A sum of squares for the Ising model in a tilted field on the complete graph of five sites

Each site has a spin ½ with Pauli matrices X, Y, Z, and a string is a product of these. Enclose the lowest eigenvalue E₀ of
  (a) H = 3Z₁Z₂ + 3Z₁Z₃ + 3Z₁Z₄ + 3Z₁Z₅ + 3Z₂Z₃ + 3Z₂Z₄ + 3Z₂Z₅ + 3Z₃Z₄ + 3Z₃Z₅ + 3Z₄Z₅ − 4X₁ − 4X₂ − 4X₃ − 4X₄ − 4X₅ − 2Z₁ − 2Z₂ − 2Z₃ − 2Z₄ − 2Z₅
  (b) H = −Z₁Z₂ − Z₁Z₃ − Z₁Z₄ − Z₁Z₅ + 2Z₂Z₃ + 2Z₂Z₄ − Z₂Z₅ − Z₃Z₄ + 2Z₃Z₅ + 2Z₄Z₅ − 4X₁ − 2X₂ − 2X₃ − 2X₄ − 2X₅ − 2Z₁ − Z₂ − Z₃ − Z₄ − Z₅

Bounds are rounded outwards (lower ones down, upper ones up). Unless stated otherwise, percentages come from the rounded numbers as printed.

(a) Giving each term its own lowest eigenvalue, E₀ ≥ −60. The aim is to write the energy as a constant plus squares A†A, whose means cannot be negative. H is unchanged by the site permutations (1 2 3 4 5) and (1 2). Average the ground state over the group that these generate, and write ≃ between operators that then have equal means. Then H ≃ 30Z₁Z₂ − 20X₁ − 10Z₁. In A†A, two strings with real coefficients leave a cross term only if they commute, and a relative factor i reverses that. Take
  A₁ = 8 − 10X₂ − 2iY₂ + 2iZ₁Y₂ + 2iY₂Z₃ + 2iY₂Z₄ + 3iY₂Z₅
    A₁†A₁ = 189 − 160X₂ − 40Z₂ + 40Z₁Z₂ + 40Z₂Z₃ + 40Z₂Z₄ + 60Z₂Z₅ − 8Z₁ − 8Z₃ − 8Z₄ − 12Z₅ + 8Z₁Z₃ + 8Z₁Z₄ + 12Z₁Z₅ + 8Z₃Z₄ + 12Z₃Z₅ + 12Z₄Z₅ ≃ 189 − 160X₁ − 76Z₁ + 240Z₁Z₂
Let W = A₁†A₁, and compare it with the energy term by term:
operator | coefficient in W | in 8H
Z₁Z₂ | 240 | 240
X₁ | −160 | −160
Z₁ | −76 | −80
1 | 189 | 0
So 8H ≃ W − 189 − 4Z₁. As ⟨W⟩ ≥ 0 and no string's mean exceeds 1 in size, E₀ ≥ (−189 − 4)/8 = −193/8 = −24.125.

For an upper bound, take these blocks side by side (unnormalized, with Z = 1 on ↑):
  3|↑↑↑⟩ + 5|↑↑↓⟩ + 5|↑↓↑⟩ + 4|↑↓↓⟩ + 5|↓↑↑⟩ + 4|↓↑↓⟩ + 4|↓↓↑⟩ + 2|↓↓↓⟩ on sites 1, 2 and 5, with ⟨X₁⟩ = ⟨X₂⟩ = ⟨X₅⟩ = 63/68, ⟨Z₁⟩ = ⟨Z₂⟩ = ⟨Z₅⟩ = 7/68, ⟨Z₁Z₂⟩ = ⟨Z₁Z₅⟩ = ⟨Z₂Z₅⟩ = −7/34
  4|↑↑⟩ + 5|↑↓⟩ + 5|↓↑⟩ + 3|↓↓⟩ on sites 3 and 4, with ⟨X₃⟩ = ⟨X₄⟩ = 14/15, ⟨Z₃⟩ = ⟨Z₄⟩ = 7/75, ⟨Z₃Z₄⟩ = −1/3
A term's mean is the product of its parts' means in the blocks. This gives ⟨H⟩ = 3·(−7/34) + 3·(7/68)·(7/75) + 3·(7/68)·(7/75) + 3·(−7/34) + 3·(7/68)·(7/75) + 3·(7/68)·(7/75) + 3·(−7/34) + 3·(−1/3) + 3·(7/75)·(7/68) + 3·(7/75)·(7/68) − 4·(63/68) − 4·(63/68) − 4·(14/15) − 4·(14/15) − 4·(63/68) − 2·(7/68) − 2·(7/68) − 2·(7/75) − 2·(7/75) − 2·(7/68) ≤ −22.2552.

Hence −24.125 ≤ E₀ ≤ −22.2552, a gap of 8.4% of the trial energy's depth below the spectrum's mean (at 0). Numerically (uncertified) E₀ ≈ −23.2660, so the upper bound has 54% of the slack.

(b) Term by term, E₀ ≥ −32. H is unchanged by the site permutations (2 3 5 4) and (2 5). Average the ground state over the group that these generate, and write ≃ between operators that then have equal means. Then H ≃ −4Z₁Z₂ + 8Z₂Z₃ − 2Z₂Z₅ − 4X₁ − 8X₂ − 2Z₁ − 4Z₂. Take
  A₁ = 7 − Z₁Z₃ − Z₃Z₄ + 6Z₃Z₅ − 5X₃ − Z₃ − Z₅ − iY₅ + iY₂Z₃ − iY₂Z₄ − iZ₃Y₅
    A₁†A₁ = 118 − 14Z₁Z₃ − 16Z₃Z₄ + 86Z₃Z₅ − 70X₃ − 24Z₃ − 26Z₅ + 2Z₁Z₄ − 12Z₁Z₅ + 2Z₁ + 2Z₁Z₃Z₅ − 12Z₄Z₅ + 2Z₄ + 2Z₃Z₄Z₅ − 10Z₃X₅ − 10X₅ + 10X₃Z₅ − 10Y₂Y₃ + 10Y₃Y₅ − 2Y₂Z₃Y₅ + 2Y₂Z₄Y₅ − 2Y₂Y₅ + 2Y₂Z₃Z₄Y₅ ≃ 118 − 24Z₁Z₂ − 16Z₂Z₅ + 74Z₂Z₃ − 80X₂ − 48Z₂ + 2Z₁ + 2Z₁Z₂Z₃ + 2Z₂Z₃Z₄ − 2Y₂Y₅ + 2Z₂Y₃Y₄Z₅
  A₂ = 10 − Z₁Z₃ + Z₃Z₅ − 8X₁ − 4Z₁ + Z₃ − 2iY₁Z₂
    A₂†A₂ = 187 − 28Z₁Z₃ + 20Z₃Z₅ − 160X₁ − 82Z₁ + 28Z₃ − 2Z₁Z₅ + 4X₁Z₂Z₃ − 16X₁Z₃Z₅ − 8Z₁Z₃Z₅ + 2Z₅ − 16X₁Z₃ − 32Z₁Z₂ + 16X₁Z₂ ≃ 187 − 62Z₁Z₂ + 20Z₂Z₃ − 160X₁ − 82Z₁ + 30Z₂ − 12X₁Z₂Z₃ − 8Z₁Z₂Z₃
Let W = 4A₁†A₁ + A₂†A₂:
operator | in W | in 40H
Z₁Z₂ | 4·(−24) − 62 = −158 | −160
Z₂Z₃ | 4·74 + 20 = 316 | 320
Z₂Z₅ | 4·(−16) = −64 | −80
X₁ | −160 | −160
X₂ | 4·(−80) = −320 | −320
Z₁ | 4·2 − 82 = −74 | −80
Z₂ | 4·(−48) + 30 = −162 | −160
Z₁Z₂Z₃ | 4·2 − 8 = 0 | 0
Z₂Z₃Z₄ | 4·2 = 8 | 0
Y₂Y₅ | 4·(−2) = −8 | 0
Z₂Y₃Y₄Z₅ | 4·2 = 8 | 0
X₁Z₂Z₃ | −12 | 0
1 | 4·118 + 187 = 659 | 0
So 40H ≃ W − 659 − 2Z₁Z₂ + 4Z₂Z₃ − 16Z₂Z₅ − 6Z₁ + 2Z₂ − 8Z₂Z₃Z₄ + 8Y₂Y₅ − 8Z₂Y₃Y₄Z₅ + 12X₁Z₂Z₃. Thus E₀ ≥ (−659 − 2 − 4 − 16 − 6 − 2 − 8 − 8 − 8 − 12)/40 = −145/8 = −18.125.

For an upper bound, take these blocks side by side:
  5|↑⟩ + 3|↓⟩ on site 1, with ⟨X₁⟩ = 15/17, ⟨Z₁⟩ = 8/17
  |↑⟩ + 3|↓⟩ on site 2, with ⟨X₂⟩ = 3/5, ⟨Z₂⟩ = −4/5
  5|↑⟩ + |↓⟩ on site 3, with ⟨X₃⟩ = 5/13, ⟨Z₃⟩ = 12/13
  5|↑⟩ + |↓⟩ on site 4, with ⟨X₄⟩ = 5/13, ⟨Z₄⟩ = 12/13
  |↑⟩ + 3|↓⟩ on site 5, with ⟨X₅⟩ = 3/5, ⟨Z₅⟩ = −4/5
This gives ⟨H⟩ = −(8/17)·(−4/5) − (8/17)·(12/13) − (8/17)·(12/13) − (8/17)·(−4/5) + 2·(−4/5)·(12/13) + 2·(−4/5)·(12/13) − (−4/5)·(−4/5) − (12/13)·(12/13) + 2·(12/13)·(−4/5) + 2·(12/13)·(−4/5) − 4·(15/17) − 2·(3/5) − 2·(5/13) − 2·(5/13) − 2·(3/5) − 2·(8/17) + 4/5 − 12/13 − 12/13 + 4/5 ≤ −16.1708.

Hence −18.125 ≤ E₀ ≤ −16.1708, a gap of 12% of the trial energy's depth below the spectrum's mean (at 0). Numerically E₀ ≈ −16.5654, so the lower bound has 80% of the slack. Of the unrounded lower bound's slack in the ground state, in shares rounded to add up, the squares in turn hold 30%, 5%, and the leftover terms 65%.